Bounding an observable with 2-RDM conditions: 6 electrons in 5 orbitals of carbonyl sulfide with its O–C–S angle at 105°

Carbonyl sulfide (COS, SMILES O=C=S), with its O–C–S angle set to 105°. It lies in the xy plane. Bond lengths in Å: O–C 1.15; C–S 1.54. We keep 6 electrons in 5 localized RHF/6-31G orbitals, and freeze the other 24. Filled in the mean field: 1 = π(O–C), 2 = πz(O–C), 3 = πz(C–S). Empty: 4 = πz*(O–C–S), 5 = π*(O–C).

H = Σ h_pq E_pq + ½ Σ (pq|rs)(E_pq E_rs − δ_qr E_ps), where E_pq = a_p†a_q + b_p†b_q, and a and b annihilate up and down electrons. Our bounds are for this finite model, defined by these rounded integrals, with h_pq = h_qp, (pq|rs) = (qp|rs) = (rs|pq) and all others zero. All energies are in millihartree.
h11 = −2945, h22 = −3010, h33 = −1995, h44 = −2165, h55 = −2456, h15 = −266, h23 = −125, h24 = −198, h34 = 277
(11|11) = 573, (11|22) = 560, (11|33) = 293, (11|44) = 435, (11|55) = 551, (22|22) = 693, (22|33) = 280, (22|44) = 440, (22|55) = 514, (33|33) = 422, (33|44) = 368, (33|55) = 310, (44|44) = 484, (44|55) = 467, (55|55) = 579
(12|12) = 25, (13|13) = 5, (14|14) = 16, (15|15) = 181, (23|23) = 15, (24|24) = 98, (25|25) = 16, (34|34) = 90, (35|35) = 6, (45|45) = 21
(11|15) = 71, (11|23) = 11, (11|24) = 61, (11|34) = −86, (22|15) = 136, (22|23) = −7, (22|24) = 134, (22|34) = −85, (33|15) = −33, (33|23) = 3, (33|24) = −41, (33|34) = 33, (44|15) = −40, (44|23) = 29, (44|24) = −28, (44|34) = −81, (55|15) = −4, (55|23) = 23, (55|24) = 22, (55|34) = −102
(12|13) = 2, (12|14) = 3, (12|25) = 13, (12|35) = −5, (12|45) = 15, (13|14) = −6, (13|25) = −4, (13|35) = −3, (13|45) = 7, (14|25) = 12, (14|35) = 6, (14|45) = −10, (15|23) = −32, (15|24) = 105, (15|34) = 24, (23|24) = −27, (23|34) = −27, (24|34) = 9, (25|35) = 2, (35|45) = −9

We want two-sided bounds on A = s4, the probability that πz*(O–C–S) is singly occupied, in the lowest singlet. Which conditions matter for it? The variational 2-RDM (two-electron reduced density matrix) lower bound, or bootstrap, is a semidefinite program. Its unknowns are the one- and two-body moments (expectation values), and it minimizes ⟨H⟩ under conditions that the true state meets. The moments that it finds, the minimizer, need not be those of any state. They can be taken real, and averaged over spin rotations and the changes of orbitals' signs that leave H unchanged. We start with the sum rules ⟨N⟩ = 6, ⟨E_pq N⟩ = 6⟨E_pq⟩ and ⟨S²⟩ = 0, and with ⟨O†O⟩ ≥ 0 for every O that removes two electrons (the P condition), adds two (Q) or moves one (G). To bound A, we minimize ⟨A⟩ or ⟨−A⟩ instead, with the ceiling ⟨H⟩ ≤ −9847.83, which is just above the energy of the trial state. At each step we try further conditions, going on to larger ones, up to a limit, if none gains much. We shortlist them by their results, and from that list keep the cheapest that narrows the range at least nine tenths as much as the best. Tables also give the gain in the energy bound.

For orbital 1, say, α1 = a1†a1, β1 = b1†b1, α1′ = 1 − α1, n1 = E11, m1 = 2 − n1, S1 is its spin, and z1, s1 and d1 project on zero, single and double occupation. A configuration lists the number of electrons in each orbital. We compare with a trial state, here the lowest singlet eigenvector, at −9847.842. Its main configurations, with their weights rounded down, are 22200 92.9%, 02202 2.5%, 11211 1.9%, 22020 1.2%, 20220 0.53%, 21210 0.23%. Numbers are computed in floating point unless they are called proved. Proved bounds are rounded outwards. Unproved energies and gains can be off by 1 in their last digit, as we round them so that they add up. Working uses the printed numbers, an expectation value given without working uses the unrounded moments, and a 0 may be a small number rounded.

The trial state has ⟨A⟩ = 0.0232. Adding λA to H, made Hermitian, would change its energy by λ⟨A⟩ − ½χλ² to second order, with χ = 0.054 per hartree. So actual states with a small extra energy g can shift ⟨A⟩ by about √(2χg). P, Q and G bound the energy by −9851.098, which is g = 3.268 below the ceiling, and that suggests a range of ±0.0188. Diagonalizing H + λA for all λ shows that actual singlet states within that g shift it by −0.0146 and +0.0238 at most.

Step 1. The range is 0.0012 to 0.0505, a width of 0.0493. We always look at the end that is further from the trial state's value. Here that is the upper end, the minimizer of ⟨−A⟩. We show a few of the moments, rounded, in units of 10⁻⁴. We mostly pick ones that differ a lot from the trial state's, or that A or a test below depends on.
moment | meaning | trial state | minimizer
m2 | holes in πz(O–C) | 355 | 638
s4 | πz*(O–C–S) singly occupied | 232 | 505
z1 | π(O–C) empty | 275 | 281
m1n5 | holes in π(O–C) times electrons in π*(O–C) | 1300 | 1470
S2·S4 | spin correlation of πz(O–C) and πz*(O–C–S) | −157 | −312
E42 | an electron from πz(O–C) to πz*(O–C–S) | −496 | −1092
E51E42 | electrons from π(O–C) to π*(O–C) and from πz(O–C) to πz*(O–C–S) | −2612 | −3450
Against the trial state, the minimizer changes the terms of H that move no electrons by +25.56. Among the others, it saves most on moving two electrons from π(O–C) and πz(O–C) to πz*(O–C–S) and π*(O–C) (−17.24).

In the first two steps we search separately for broken equations ⟨[H, E_pq]⟩ = 0, and may reserve a numbered test for one of them, even if other kinds of test promise more. To find the other numbered tests, we scan thousands of simple inequalities at the minimizer, and pick a few that it breaks, favouring short ones with a large estimated gain.

(1) An eigenstate's energy doesn't change to first order when πz(O–C) is rotated into πz*(O–C–S), so ⟨[H, E42]⟩ = 0. We write out the commutator's largest terms, with the moments as plain numbers, and add the others last.
⟨[H, E42]⟩ = ⟨648 E42 − 176 E51E42 − 162 E42² − 176 E51E24 + 393 E51 − 119 m1 + 324 S2·S4 + …⟩ = 648(−0.1092) − 176(−0.345) − 162(−0.1631) − 176(0.087) + 393(0.0308) − 119(0.0886) + 324(−0.0312) + (−19.63) ≈ −27.11, which is impossible.

(2) X = n5 − m1, the electrons in π(O–C) and π*(O–C) less 2, takes integer values, so X² ≥ X.
⟨X⟩ = ⟨n5 − m1⟩ = 917 − 886 = 31
⟨X²⟩ = ⟨m1 + n5 + 2 z1 + 2 d5 − 2 m1n5⟩ = 886 + 917 + 2(281) + 2(293) − 2(1470) = 11
⟨½X(X − 1)⟩ = ½(11) − ½(31) = −10, which is impossible. The trial state gives 8.1.

(3) X = α1′ + β1′ + α4 − α5 − β5 takes integer values, so X(X − 1) ≥ 0.
⟨½X(X − 1)⟩ = ⟨α5 + β5 + α1′β1′ + α1′α4 + β1′α4 − α1′α5 − β1′α5 − α1′β5 − β1′β5 − α4α5 − α4β5 + α5β5⟩ = 458 + 458 + 281 + 83 + 125 − 441 − 295 − 295 − 441 − 93 − 168 + 293 = −35, which is impossible. The trial state gives 13.8.

Erdahl's T1 condition is ⟨O†O + OO†⟩ ≥ 0 for any sum O of products of three annihilators. The three-body terms cancel. T2 is like T1, but for products of a creator followed by two annihilators. Braces limit O to some orbitals. Three sets in braces give the orbitals for each of O's three factors. We can ask that a few orbitals have a positive reduced density matrix, with only the electron numbers and spins that the other orbitals can complete. Its higher moments are new unknowns, shared with any other condition on those orbitals. A triangle inequality says that the probabilities of an occupation pattern on three spin orbitals and of its opposite have a nonnegative sum. The Brillouin conditions are ⟨[H, E_pq]⟩ = 0, which holds in any eigenstate.
A condition's cost is its number of Lagrange multipliers: one for an equation or inequality, and r(r + 1)/2 for each spin block with r rows, which makes 1000 for P, Q and G.
To search for good orbitals for a type of condition, we estimate the gains of many choices for the end that we look at, solve with up to three of the most promising, and list the best for that end. Other candidates may just take the orbitals of a numbered test. In all we solve with 15 conditions, and list 10.
condition | cost | energy gain | least ⟨A⟩ | greatest ⟨A⟩ | width
(1) alone | 1 | 0.000 | 0.0017 | 0.0486 | 0.0469
(2) for every choice of orbitals | 10 | 0.037 | 0.0012 | 0.0500 | 0.0488
Brillouin conditions | 10 | 0.000 | 0.0025 | 0.0482 | 0.0457
density matrix of {1,5} | 15 | 0.037 | 0.0012 | 0.0500 | 0.0488
(3) for every choice of orbitals | 30 | 0.015 | 0.0012 | 0.0496 | 0.0484
T1 on {1,2,5} | 37 | 0.015 | 0.0012 | 0.0496 | 0.0484
T1 on {2,3,4} | 37 | 0.264 | 0.0023 | 0.0475 | 0.0452
T2 on {1,4}†{1}{2,5} | 46 | 0.081 | 0.0013 | 0.0485 | 0.0472
density matrix of {2,3,4} | 91 | 0.642 | 0.0082 | 0.0467 | 0.0385
all triangle inequalities | 240 | 0.019 | 0.0030 | 0.0490 | 0.0460
The Brillouin conditions close 0% of the energy gap, and 7% of the range. We keep the density matrix of {2,3,4}.

Step 2. We look at the upper end, the minimizer of ⟨−A⟩.
moment | meaning | trial state | minimizer
s4 | πz*(O–C–S) singly occupied | 232 | 467
m1n5 | holes in π(O–C) times electrons in π*(O–C) | 1300 | 1456
n4n5 | electrons in πz*(O–C–S) times electrons in π*(O–C) | 254 | 448
S2·S4 | spin correlation of πz(O–C) and πz*(O–C–S) | −157 | −324
E51E42 | electrons from π(O–C) to π*(O–C) and from πz(O–C) to πz*(O–C–S) | −2612 | −3510

(4) This tests the amplitude for moving two electrons from πz(O–C) and πz*(O–C–S) to π(O–C) and π*(O–C) with the T2 operators u = b4†a1a5, v = b1†a1a2 and w = b4†a2a4, writing (u,v) for ⟨u†v + vu†⟩.
(u,u) = ⟨α1β4′α5 + α1′β4α5′⟩ = ⟨α5 + α1′β4 − α1′α5 − β4α5⟩ = 453 + 131 − 440 − 141 = 3
(v,v) = ⟨α1β1′α2 + α1′β1α2′⟩ = ⟨β1′ − α1′β1′ + α1′α2′ − β1′α2′⟩ = 447 − 281 + 69 − 122 = 113
(w,w) = ⟨α2α4β4′ + α2′α4′β4⟩ = ⟨α4 − α2′α4 + α2′β4 − α4β4⟩ = 445 − 306 + 91 − 211 = 19
(u,v) = ⟨−a5†b1†b4a2⟩ = 33
(u,w) = ⟨a1†a5†a4a2⟩ = −8
(v,w) = ⟨a1†b4†b1a4⟩ = −42
For O = 2u − v − w, (O,O) = 4(3) + 113 + 19 − 4(33) − 4(−8) + 2(−42) = −40, which is impossible. The trial state gives 20.8.

(5) This tests the amplitude for moving two electrons from πz(O–C) and πz*(O–C–S) to π(O–C) and π*(O–C) with the T1 operators u = a1a5b5, v = a2b4a5 and w = a1b3a4.
(u,u) = ⟨α1α5β5 + α1′α5′β5′⟩ = ⟨α1′ − α1′α5 − α1′β5 + α5β5⟩ = 447 − 440 − 288 + 282 = 1
(v,v) = ⟨α2β4α5 + α2′β4′α5′⟩ = ⟨α2′ − α2′β4 − α2′α5 + β4α5⟩ = 316 − 91 − 80 + 141 = 286
(w,w) = ⟨α1β3α4 + α1′β3′α4′⟩ = ⟨α4 + α1′β3′ − α1′α4 − β3′α4⟩ = 445 + 15 − 89 − 132 = 239
(u,v) = ⟨−a1†b5†b4a2⟩ = 41
(u,w) = ⟨−a5†b5†b3a4⟩ = −24
(v,w) = 0
For O = 14u − 2v + w, (O,O) = 196(1) + 4(286) + 239 − 56(41) + 28(−24) − 4(0) = −1389, which is impossible. The trial state gives 285.

T2′ extends T2 by letting each of its two squares add its own single annihilators, on any of the same orbitals, to O.
We solve with 26 conditions, and list 10. From a long list like this one we also drop some at random, but never the best of all for that end.
condition | cost | energy gain | least ⟨A⟩ | greatest ⟨A⟩ | width
(4) with any coefficients | 6 | 0.076 | 0.0085 | 0.0462 | 0.0377
Brillouin conditions | 10 | 0.000 | 0.0091 | 0.0440 | 0.0349
T2 on {2,3,5}†{5}{1,4} | 99 | 0.049 | 0.0083 | 0.0461 | 0.0378
T1 on {1,2}{3,5}{4,5} | 126 | 0.135 | 0.0083 | 0.0461 | 0.0378
T2 on {1,4}†{1,4}{2,5} | 172 | 0.076 | 0.0086 | 0.0462 | 0.0376
T2′ on {1,4,5}†{5}{1,4} | 192 | 0.012 | 0.0082 | 0.0466 | 0.0384
all triangle inequalities | 240 | 0.000 | 0.0082 | 0.0467 | 0.0385
density matrices of {1,2,3}, {1,2,5}, {1,3,5} and {1,4,5} | 364 | 0.330 | 0.0090 | 0.0451 | 0.0361
all of T1 | 875 | 0.771 | 0.0119 | 0.0435 | 0.0316
T2′ on {1,2,3,5}†{4,5}{2,4,5} | 981 | 0.866 | 0.0103 | 0.0414 | 0.0311
We keep all of T1.

Step 3. We look at the upper end, the minimizer of ⟨−A⟩.
moment | meaning | trial state | minimizer
m2 | holes in πz(O–C) | 355 | 581
s4 | πz*(O–C–S) singly occupied | 232 | 435
S2·S4 | spin correlation of πz(O–C) and πz*(O–C–S) | −157 | −299
E51 | an electron from π(O–C) to π*(O–C) | 18 | 281
E51E42 | electrons from π(O–C) to π*(O–C) and from πz(O–C) to πz*(O–C–S) | −2612 | −3434

We solve with 14 conditions, and list 6.
condition | cost | energy gain | least ⟨A⟩ | greatest ⟨A⟩ | width
Brillouin conditions | 10 | 0.000 | 0.0127 | 0.0414 | 0.0287
T2 on {1,2} | 39 | 0.000 | 0.0119 | 0.0435 | 0.0316
T2′ on {1,2} | 81 | 0.000 | 0.0119 | 0.0435 | 0.0316
T1 on {1,2,3,4} | 220 | 0.000 | 0.0119 | 0.0435 | 0.0316
density matrix of {1,2,4,5} | 475 | 1.250 | 0.0163 | 0.0331 | 0.0168
T2′ on {1,2,3}†{2,4,5}{2,4,5} | 748 | 0.138 | 0.0122 | 0.0425 | 0.0303
We keep the density matrix of {1,2,4,5}.

Step 4. We look at the upper end, the minimizer of ⟨−A⟩.
moment | meaning | trial state | minimizer
m2 | holes in πz(O–C) | 355 | 459
s4 | πz*(O–C–S) singly occupied | 232 | 331
S2·S4 | spin correlation of πz(O–C) and πz*(O–C–S) | −157 | −223
E51 | an electron from π(O–C) to π*(O–C) | 18 | 158
E51E42 | electrons from π(O–C) to π*(O–C) and from πz(O–C) to πz*(O–C–S) | −2612 | −2988

Doublet or quartet limits O to that spin.
We solve with 15 conditions, and list 9.
condition | cost | energy gain | least ⟨A⟩ | greatest ⟨A⟩ | width
Brillouin conditions | 10 | 0.011 | 0.0169 | 0.0322 | 0.0153
T1 on {1,2,3,4} | 220 | 0.000 | 0.0163 | 0.0331 | 0.0168
all triangle inequalities | 240 | 0.000 | 0.0163 | 0.0331 | 0.0168
T2 on {2,3,4}†{5}{2,3,4,5} | 276 | 0.004 | 0.0163 | 0.0331 | 0.0168
density matrices of {1,2,3}, {1,3,4}, {1,3,5} and {2,3,5} | 364 | 0.000 | 0.0163 | 0.0331 | 0.0168
density matrix of {1,2,3,5} | 475 | 0.257 | 0.0178 | 0.0305 | 0.0127
T2 on {1,2,3,4,5}†{5}{1,2,3,4} | 1030 | 0.008 | 0.0163 | 0.0330 | 0.0167
T2′ on {1,2,3,4}†{1,4,5}{1,4,5} | 1159 | 0.010 | 0.0163 | 0.0329 | 0.0166
quartet T2 | 1275 | 0.107 | 0.0168 | 0.0320 | 0.0152
We keep the density matrix of {1,2,3,5}.

For comparison, we add whole conditions to P, Q and G in place of ours.
condition | cost | energy gap | width | width with the Brillouin conditions too
all of T1 | 875 | 1.886 | 0.0329 | 0.0300
all of T2′ | 10455 | 0.195 | 0.0103 | 0.0095

For the conditions that we kept, the Lagrange multipliers write A and −A as constants plus terms with nonnegative expectation values (sum-of-squares certificates, too long to print). Rounding them and the trial state, checking in exact arithmetic and rounding the result outwards proves 0.0177 ≤ ⟨A⟩ ≤ 0.0305.